Charge transfer with three strictly correlated electrons on 8 sites of a simple cubic lattice

A finite lattice model has three electrons, at most one per site. The sites are A (1,1,0), B (2,1,0), C (0,0,1), D (1,0,1), E (2,0,1), F (3,0,1), G (0,1,1), H (1,1,1). The softened Coulomb pair energy 300/√(r² + 9) is rounded to w = 95, 90, 87, 83, 80, 77, 71, 69 at squared distances r² = 1, 2, 3, 4, 5, 6, 9, 10. For 0 ≤ x ≤ 0.8 the mean occupations are ρ = A 0.1 + x, B x, C 0.3, D 0.3, E 0.4, F 0.8 − x, G 0.8 − x, H 0.3. A plan is a mixture of configurations (lists of occupied sites) with these means, and V(x) is the least mean repulsion of any plan.

The pair energies are
   B  C  D  E  F  G  H
A 95 87 90 87 77 90 95
B    77 87 90 87 80 90
C       95 83 71 95 90
D          95 83 90 95
E             95 80 90
F                69 80
G                   95

Lower bounds. For a potential u on the sites, let c be the least of repulsion minus summed u over the 56 configurations. Averaging over a plan gives V(x) ≥ c + Σ u_i ρ_i(x), a line of slope u_A + u_B − u_F − u_G. Each u below is optimal at the stated x, and a configuration that attains c is in brackets.
1. At x = 0, u = (13, 6, 13, 20, 22, 0, 15, 21) has c = 257 − 50 = 207 (AEG) and Σuρ = 38.3 + 4x, so V ≥ 245.3 + 4x.
2. At x = 0.8, u = (29, 27, 7, 20, 20, 0, 7, 27) has c = 259 − 63 = 196 (ABC) and Σuρ = 32.7 + 49x, so V ≥ 228.7 + 49x.
3. Lines 1 and 2 cross at x ≈ 0.37, where u = (23, 16, 14, 29, 22, 0, 14, 29) has c = 257 − 59 = 198 (ACE) and Σuρ = 43.9 + 25x, so V ≥ 241.9 + 25x.
4. Lines 1 and 3 cross at x ≈ 0.16, where u = (13, 6, 5, 20, 22, 0, 5, 19) has c = 257 − 40 = 217 (ACE) and Σuρ = 27.3 + 14x, so V ≥ 244.3 + 14x.
5. Lines 2 and 3 cross at x = 0.55, where u = (29, 22, 14, 29, 22, 0, 14, 29) has c = 272 − 80 = 192 (ABD) and Σuρ = 44.5 + 37x, so V ≥ 236.5 + 37x.
6. Lines 3 and 4 cross at x ≈ 0.22, where u = (22, 15, 14, 29, 22, 0, 14, 28) has c = 257 − 58 = 199 (ACE) and Σuρ = 43.5 + 23x, so V ≥ 242.5 + 23x.
7. Lines 2 and 5 cross at x = 0.65, where u = (29, 24, 10, 23, 20, 0, 10, 27) has c = 259 − 63 = 196 (ABC) and Σuρ = 36.9 + 43x, so V ≥ 232.9 + 43x.

Upper bounds. At both ends, and wherever the highest line changes, a plan attains it:
x = 0: 0.3 DFG + 0.2 CFH + 0.2 EFG + 0.1 AEG + 0.1 CFG + 0.1 EGH costs 0.3·242 + 0.2·241 + 0.2·244 + 0.1·257 + 0.1·235 + 0.1·265 = 245.3.
Lines 1 and 4, x = 1/10 = 0.1: 0.3 CFH + 0.3 DFG + 0.2 AEG + 0.1 BEG + 0.1 EFG costs 0.3·241 + 0.3·242 + 0.2·257 + 0.1·250 + 0.1·244 = 245.7.
Lines 4 and 6, x = 1.8/9 = 0.2: 0.3 CFH + 0.2 AEG + 0.2 BEG + 0.2 DFG + 0.1 ADF costs 0.3·241 + 0.2·257 + 0.2·250 + 0.2·242 + 0.1·250 = 247.1.
Lines 6 and 3, x = 0.6/2 = 0.3: 0.3 CFH + 0.2 ADF + 0.2 AEG + 0.2 BEG + 0.1 BDG costs 0.3·241 + 0.2·250 + 0.2·257 + 0.2·250 + 0.1·257 = 249.4.
Lines 3 and 5, x = 5.4/12 = 0.45: 0.3 ACF + 0.2 AEH + 0.2 BEG + 0.15 BDG + 0.1 BDH + 0.05 ADF costs 0.3·235 + 0.2·272 + 0.2·250 + 0.15·257 + 0.1·272 + 0.05·250 = 253.15.
Lines 5 and 7, x = 3.6/6 = 0.6: 0.3 ABD + 0.2 ACF + 0.2 AEH + 0.2 BEG + 0.1 BCH costs 0.3·272 + 0.2·235 + 0.2·272 + 0.2·250 + 0.1·257 = 258.7.
Lines 7 and 2, x = 4.2/6 = 0.7: 0.3 ABD + 0.2 ABC + 0.2 AEH + 0.1 AFH + 0.1 BCE + 0.1 BEG costs 0.3·272 + 0.2·259 + 0.2·272 + 0.1·252 + 0.1·250 + 0.1·250 = 263.
x = 0.8: 0.3 ABC + 0.3 ABD + 0.2 AEH + 0.1 ABE + 0.1 BEH costs 0.3·259 + 0.3·272 + 0.2·272 + 0.1·272 + 0.1·270 = 267.9.
Mixing neighbouring plans attains it in between, so V is exact throughout. Its greatest sag below its end-to-end chord is 4.86, and relative to that the largest gap was 89% with 2 lines, 25% with 3 or 4 and 6.2% with 5 or 6.

At a kink two potentials are optimal, so their difference stops a combination of counts n from fluctuating:
x | slope | in every optimal plan
0.1 | 4 → 14 | 5n(G) + 4n(C) + n(H) = 5, and also n(CG) = 1
0.2 | 14 → 23 | n(EF) = 1
0.3 | 23 → 25 | n(ABH) = 1
0.45 | 25 → 37 | n(AB) = 1
0.6 | 37 → 43 | 3n(B) + 2n(AF) + n(EH) − n(D) = 4
0.7 | 43 → 49 | n(B) − n(CDG) = 0
For any bias b between 25 and 37, V(x) − bx is least at x = 0.45.